A ladder of bounds on the lowest ¹Σ⁺, ³Σ⁺ and ³Π levels of OHe⁸⁺ at R = 0.4 bohr

Two electrons move in the continuum around fixed nuclei: O and He are a distance R apart, where R = 0.4. In atomic units Ĥ = h₁ + h₂ + 1/r₁₂, with h = −∇²/2 − 8/r_O − 2/r_He. Energies omit the nuclear repulsion, 16/0.4 = 40. The point group is C∞v, of whose rotations about the z axis only multiples of 45° are used to sort the states. In each of the sectors ¹Σ⁺ (totally symmetric), ³Σ⁺ and ³Π (transforming like x), the levels are E₀ ≤ E₁ ≤ …, with each multiplet counted once. Enclose E₀.

Bounds are rounded outwards (lower ones and ρ down, upper ones up). Percentage gaps come from the printed numbers.

The simplest bound unites the centres. With the hydrogen-like g_A = −∇²/2 − 10/r_A, h = (4/5)g_O + (1/5)g_He, so dropping the repulsion and filling each g's shells gives at least −100 for singlets (1s²) and −62.5 for triplets (1s 2s). The states of h below −4.3 are counted by the eigenvalues above 1 of its Birman–Schwinger kernel. Expanding that in 1300 Sturmians, with a bound on the rest, shows that eigenvalue number 15 is at most 0.871, so there are only 14: 6×σ + 3×π + δ. Gaussian orbitals |i⟩ approximate those, and 5×σ + 3×π + δ more, marked °, allow for correlation. Bounds on their residuals prove h ≥ Σ eᵢ|i⟩⟨i| − 4.3(1 − P), where P projects on all 27. These are the main ones used below, with their radius about the centre of charge, their mean inverse distance from each kind of centre (which shows where they sit) and their e:

orbital | √⟨r²⟩ | ⟨1/r_O⟩ | ⟨1/r_He⟩ | e
1σ | 0.226 | 7.99 | 2.59 | −37.064
2σ | 0.528 | 2.52 | 3.52 | −13.885
1π | 0.605 | 2.22 | 1.79 | −11.361
3σ | 0.754 | 2.14 | 1.30 | −10.488
4σ | 1.3 | 1.10 | 1.31 | −5.862
5σ | 1.1 | 1.19 | 1.27 | −5.776
2π | 1.1 | 1.12 | 1.15 | −5.615
3π | 1.4 | 1.03 | 0.90 | −5.218
4π° | 1.2 | 1.63 | 1.29 | −1.787

¹Σ⁺ has 11·12/2 (σ⊗σ) + 6·7/2 (π⊗π) + 2·3/2 (δ⊗δ) = 90 configurations. ³Σ⁺ has 11·10/2 (σ⊗σ) + 6·5/2 (π⊗π) + 2·1/2 (δ⊗δ) = 71 configurations. ³Π has 11·6 (σ⊗π) + 6·2 (π⊗δ) = 78 configurations. Without repulsion a configuration has its bare energy, the sum of its e. A state with an electron outside P is only known to lie above −37.064 − 4.3 = −41.364, a ceiling on every bound from these orbitals. Bazley's projection restores part of the repulsion: by Cauchy–Schwarz, 1/r₁₂ is at least the operator that is (Q r₁₂ Q)⁻¹ on a set Q of configurations and 0 elsewhere, so that replacement lowers every level.

Alone in Q, a configuration is lifted by 1/⟨r₁₂⟩, which is less than its true ⟨1/r₁₂⟩, while the others stay at their bare energies. The lowest few are:

sector | configuration | bare | ⟨r₁₂⟩ | bare + 1/⟨r₁₂⟩ | ⟨1/r₁₂⟩
¹Σ⁺ | (1σ)² | −37.064 − 37.064 = −74.128 | 0.2732 | −70.47 | 5.00
¹Σ⁺ | 1σ 2σ | −37.064 − 13.885 = −50.949 | 0.5312 | −49.07 | 2.57
¹Σ⁺ | 1σ 3σ | −37.064 − 10.488 = −47.552 | 0.6933 | −46.11 | 2.03
¹Σ⁺ | 1σ 4σ | −37.064 − 5.862 = −42.926 | 1.241 | −42.12 | 1.09
³Σ⁺ | 1σ 2σ | −37.064 − 13.885 = −50.949 | 0.5772 | −49.22 | 2.04
³Σ⁺ | 1σ 3σ | −37.064 − 10.488 = −47.552 | 0.7101 | −46.14 | 1.67
³Σ⁺ | 1σ 4σ | −37.064 − 5.862 = −42.926 | 1.246 | −42.12 | 0.998
³Σ⁺ | 1σ 5σ | −37.064 − 5.776 = −42.840 | 1.041 | −41.88 | 1.16
³Π | 1σ 1π | −37.064 − 11.361 = −48.425 | 0.6093 | −46.78 | 1.97
³Π | 1σ 2π | −37.064 − 5.615 = −42.679 | 1.074 | −41.75 | 1.11
³Π | 1σ 3π | −37.064 − 5.218 = −42.282 | 1.339 | −41.54 | 0.961
³Π | 1σ 4π° | −37.064 − 1.787 = −38.851 | 1.023 | −37.87 | 1.50

With Q made of all configurations of the lowest orbitals (6.3 s in all), each sector's first two levels are bounded as follows:

orbitals | size of Q in ¹Σ⁺ | E₀ ≥ | E₁ ≥ | size of Q in ³Σ⁺ | E₀ ≥ | E₁ ≥ | size of Q in ³Π | E₀ ≥ | E₁ ≥
1 | 1 | −70.468 | −50.949 | 0 | −50.949 | −47.552 | 0 | −48.425 | −42.679
2 | 3 | −70.403 | −49.022 | 1 | −49.217 | −47.552 | 0 | −48.425 | −42.679
4 | 4 | −70.391 | −49.017 | 1 | −49.217 | −47.552 | 2 | −46.781 | −42.679
5 | 7 | −70.310 | −49.013 | 3 | −49.199 | −46.132 | 3 | −46.770 | −42.679
7 | 16 | −70.294 | −48.935 | 10 | −49.150 | −46.128 | 5 | −46.770 | −42.679
14 | 28 | −70.269 | −48.931 | 18 | −49.145 | −46.078 | 21 | −46.705 | −41.742
19 | 56 | −70.122 | −48.779 | 42 | −49.060 | −45.991 | 40 | −46.617 | −41.726
27 | 90 | −69.619 | −48.601 | 71 | −48.974 | −45.937 | 78 | −46.535 | −41.649

For a normalized ψ of K symmetrized correlated Gaussians, λ = ⟨Ĥ⟩ is an upper bound and r = (Ĥ − λ)ψ is the residual. If λ < ρ ≤ E₁, then (Ĥ − E₀)(Ĥ − ρ) ≥ 0, which gives Temple's E₀ ≥ λ − ‖r‖²/(ρ − λ). Even with half its kinetic energy, h is certified to stay above −71. So with T the electrons' kinetic energy and any s > 0, Ĥ + c ≥ (T + s)/2 for c = 142 + s/2. Dividing the product by Ĥ + c discounts the residual's short wavelengths, and gives the weighted bound E₀ ≥ λ − μ(ρ + c)/(ρ − λ) for a certified μ ≥ 2⟨r|(T + s)⁻¹|r⟩. Both norms are rounded up far enough to cover the rounding of λ.

¹Σ⁺ has ρ = −48.61, s = 50 and c = 167:

K | λ | ‖r‖² | μ | Temple's bound | weighted bound | seconds
2 | −67.896 | 2050 | 2.82 | −174.2 | −85.207 | 0.05
4 | −68.914 | 1390 | 0.765 | −137.4 | −73.375 | 0.09
8 | −69.234 | 652 | 0.112 | −100.9 | −69.877 | 0.2
16 | −69.272 | 308 | 0.0196 | −84.2 | −69.385 | 0.3
32 | −69.28010 | 119 | 0.00168 | −75.04 | −69.28973 | 0.8
64 | −69.280708 | 42.3 | 0.000112 | −71.33 | −69.281350 | 2.2
128 | −69.2807458 | 20.1 | 7.54×10⁻⁶ | −70.254 | −69.2807890 | 6.6

In the last row ρ − λ = 20.6707458, so the weighted bound subtracts 7.54×10⁻⁶·118.39/20.6707458 ≤ 0.0000432.

³Σ⁺ has ρ = −45.94, s = 50 and c = 167:

K | λ | ‖r‖² | μ | Temple's bound | weighted bound | seconds
4 | −47.944 | 902 | 0.970 | −498.1 | −106.541 | 0.08
8 | −48.674 | 611 | 0.452 | −272.2 | −68.689 | 0.2
16 | −48.895 | 315 | 0.0959 | −155.5 | −52.824 | 0.4
32 | −48.942 | 169 | 0.0122 | −105.3 | −49.434 | 0.9
64 | −48.9477 | 66.5 | 0.00115 | −71.1 | −48.9940 | 2.3
128 | −48.94823 | 21.0 | 0.000112 | −55.93 | −48.95274 | 6.6
256 | −48.948270 | 15.6 | 2.46×10⁻⁵ | −54.14 | −48.949260 | 22

In the last row ρ − λ = 3.008270, so the weighted bound subtracts 2.46×10⁻⁵·121.06/3.008270 ≤ 0.000990.

³Π has ρ = −41.65, s = 50 and c = 167 (its Gaussians also reach ³Φ, which Bazley's bound puts above −41.364):

K | λ | ‖r‖² | μ | Temple's bound | weighted bound | seconds
4 | −46.156 | 824 | 0.636 | −229.1 | −63.849 | 0.1
8 | −46.431 | 501 | 0.143 | −151.3 | −50.181 | 0.3
16 | −46.502 | 219 | 0.0213 | −91.7 | −47.053 | 0.6
32 | −46.5114 | 87.3 | 0.00235 | −64.5 | −46.5720 | 1.4
64 | −46.5123 | 48.1 | 0.000424 | −56.41 | −46.5233 | 3.4
128 | −46.51251 | 21.7 | 0.000102 | −50.98 | −46.51514 | 9.4
256 | −46.512541 | 19.1 | 3.21×10⁻⁵ | −50.45 | −46.513369 | 33

In the last row ρ − λ = 4.862541, so the weighted bound subtracts 3.21×10⁻⁵·125.35/4.862541 ≤ 0.000828.

Here are the lower bounds together. In brackets is each one's gap to the best upper bound, relative to the ionization energy (the ion's ground energy, from a separate trial function, less this level's upper bound: −37.061 + 69.280 = 32.219 for ¹Σ⁺, −37.061 + 48.948 = 11.887 for ³Σ⁺, −37.061 + 46.512 = 9.451 for ³Π).

method | ¹Σ⁺ | ³Σ⁺ | ³Π
united centres | −100 (95%) | −62.5 (114%) | −62.5 (169%)
bare | −74.128 (15%) | −50.949 (17%) | −48.425 (20%)
Bazley, one configuration | −70.468 (3.7%) | −49.217 (2.3%) | −46.784 (2.9%)
Bazley, 27 orbitals | −69.619 (1.0%) | −48.974 (0.22%) | −46.535 (0.24%)
Temple | −70.254 (3.0%) | −54.14 (44%) | −50.45 (42%)
weighted | −69.2807890 (0.00013%) | −48.949260 (0.0083%) | −46.513369 (0.0088%)
E₀ ∈ | [−69.2807890, −69.2807458] | [−48.949260, −48.948270] | [−46.513369, −46.512541]

³Σ⁺ − ¹Σ⁺ is in [20.3314858, 20.3325190], and the first row whose bound on ³Σ⁺ proves that order is "united centres". ³Π − ¹Σ⁺ is in [22.7673768, 22.7682480], and the first row whose bound on ³Π proves that order is "united centres". Adding 40 for the centres puts ¹Σ⁺ above −29.281, at least 29.816 above separated ground-state O⁶⁺ + He²⁺ (at most −(8 − 5/16)² ≤ −59.097, by a screened 1s² trial function). Adding 40 for the centres puts ³Σ⁺ above −8.950, at least 25.050 above separated ground-state O⁷⁺ + He⁺ (−32 − 2 = −34). The lowest triplet is ³Σ⁺, as the same methods give ³Π ≥ −46.513369, ³Δ ≥ −41.482 and at least −41.364 in every other sector. The last trial functions have these means, which are not bounds (Σ runs over the electrons, and equivalent centres are averaged):

state | kinetic energy | r₁₂ | 1/r₁₂ | Σ1/r_O | Σ1/r_He
¹Σ⁺ | 59.222 | 0.290 | 4.688 | 15.351 | 5.190
³Σ⁺ | 43.831 | 0.606 | 1.948 | 10.350 | 5.961
³Π | 40.234 | 0.651 | 1.847 | 10.000 | 4.298